Rydberg blockade on a 7×7 array, at detuning Δ = 1

49 atoms sit on a square grid of spacing 1:
  1  2  3  4  5  6  7
  8  9 10 11 12 13 14
 15 16 17 18 19 20 21
 22 23 24 25 26 27 28
 29 30 31 32 33 34 35
 36 37 38 39 40 41 42
 43 44 45 46 47 48 49
A radius of 1.2 blockades 84 pairs. No such pair may be doubly excited. In units of half the Rabi frequency, H = −Σ σˣᵢ − Δk on the allowed configurations, where k counts excited atoms and Δ = 1. Bound the lowest energy E₀.

Bounds, including those on Hψ/ψ, ⟨k⟩ and the cliques' levels, are rounded outwards (lower ones down, upper ones up). Widths come from the printed bounds.

Keeping the blockade only inside the cliques {1,8}, {2,3}, {4,5}, {6,13}, {7,14}, {9,16}, {10,17}, {11,12}, {15,22}, {18,19}, {20,21}, {23,30}, {24,31}, {25,32}, {26,27}, {28,35}, {29,36}, {33,34}, {37,38}, {39,40}, {41,42}, {43,44}, {45}, {46,47}, {48,49} enlarges the space, which can only lower the energy. Each clique is then a superatom whose drive grows as √size, with lowest level −(1 + √(1 + 4×2))/2 = −2 and −(1 + √(1 + 4×1))/2 > −1.619, so E₀ ≥ −24×2 − 1.619 = −49.619. Keeping it inside the larger parts {1…24} and {25…49}, with 40,447 and 60,738 states, certified diagonalization gives E₀ ≥ −19.600 − 21.127 = −40.727.

Off-diagonal elements are ≤ 0, so E₀ ≥ min Hψ/ψ for any ψ > 0 (Barta). The N(k) configurations with k excitations leave at most F(k) atoms free to be excited. Take ψ = 1.01ᵏ. Then Hψ/ψ (last column) is lowest for an excited set that leaves the most free:
k | N | F | −k/1.01 − k − 1.01F ≥
0 | 1 | 49 | −49.49
1 | 49 | 46 | −48.46
2 | 1092 | 43 | −47.42
3 | 14,690 | 41 | −47.39
4 | 133,544 | 39 | −47.36
5 | 870,589 | 36 | −46.32
6 | 4,216,498 | 34 | −46.29
7 | 15,516,804 | 32 | −46.26
8 | 44,031,035 | 30 | −46.23
9 | 97,284,860 | 28 | −46.2
10 | 168,434,824 | 26 | −46.17
11 | 229,465,420 | 24 | −46.14
12 | 246,654,832 | 22 | −46.11
13 | 209,621,800 | 20 | −46.08
14 | 141,138,510 | 18 | −46.05
15 | 75,497,964 | 16 | −46.02
16 | 32,229,088 | 15 | −47
17 | 11,059,218 | 13 | −46.97
18 | 3,084,524 | 11 | −46.94
19 | 710,124 | 9 | −46.91
20 | 137,368 | 7 | −46.88
21 | 22,611 | 6 | −47.86
22 | 3134 | 4 | −47.83
23 | 344 | 2 | −47.8
24 | 26 | 1 | −48.78
25 | 1 | 0 | −49.76
So this ψ gives E₀ ≥ −49.76. From above, ψ = 2.5ᵏ weights the rows by N×6.25ᵏ, mostly k = 16 (2.6%), k = 17 (5.6%), k = 18 (9.8%), k = 19 (14.1%), k = 20 (17.1%), k = 21 (17.6%), k = 22 (15.2%), k = 23 (10.4%), k = 24 (4.9%) and k = 25 (1.2%). The unrounded weights give ⟨k⟩ ≥ 20.365, so E₀ ≤ −(1 + 2/2.5)⟨k⟩ ≤ −36.65.

Now let ψ be any function of k. Barta gives E₀ ≥ −46.6 if every ratio r(k) = ψ(k+1)/ψ(k) has F(k)r(k) ≤ 46.6 − k − k/r(k−1). Rounding each down:
  r(0) = 46.6/49 → 0.951
  r(1) = (46.6 − 1 − 1/0.951)/46 → 0.9684
  r(2) = (46.6 − 2 − 2/0.9684)/43 → 0.9891
  r(3) = (46.6 − 3 − 3/0.9891)/41 → 0.9894
  then 0.9886, 1.015, 1.0202, 1.023, 1.0259, 1.0295, 1.034, 1.04, 1.0482, 1.0598, 1.0772, 1.1046, 1.0743, 1.0596, 1.0556, 1.0667, 1.1215, 1.1458, 1.3498, 3.2802, 15.2833
and finally 46.6 − 25 − 25/15.2833 ≈ 20 ≥ 0. This is a tridiagonal eigenproblem with squared off-diagonals (k+1)F(k) = 49, 92, 129, 164, 195, 216, 238, 256, 270, 280, 286, 288, 286, 280, 270, 256, 255, 234, 209, 180, 147, 132, 92, 48, 25. Rayleigh's upper bound replaces F(k) by its mean (k+1)N(k+1)/N(k), giving 49, 89.1, 121, 145, 163, 174, 180, 182, 179, 173, 165, 155, 144, 132, 120, 109, 99.2, 90.4, 83.1, 77.4, 72.6, 67.1, 58.1, 43.5, 24.0.

Barta's and Rayleigh's bounds, each optimized separately, with parameters counted after symmetry and widths relative to the 11.72 that driving provably gains below −25:
  ψ(k), from the two tridiagonal eigenvalues (25 parameters, 0.7 s): [−46.60, −36.72], 84%
The larger parts do better from below, and narrow that to [−40.727, −36.72], 34%.

Elsewhere ψ(k) gives [−10.66, −10.05] at Δ = −4, [−32.57, −25.56] at Δ = 0, [−64.46, −58.50] at Δ = 2 and [−501.25, −501.19] at Δ = 20. For large Δ the ends approach −25Δ − 25/Δ and −25Δ − 24.0/Δ.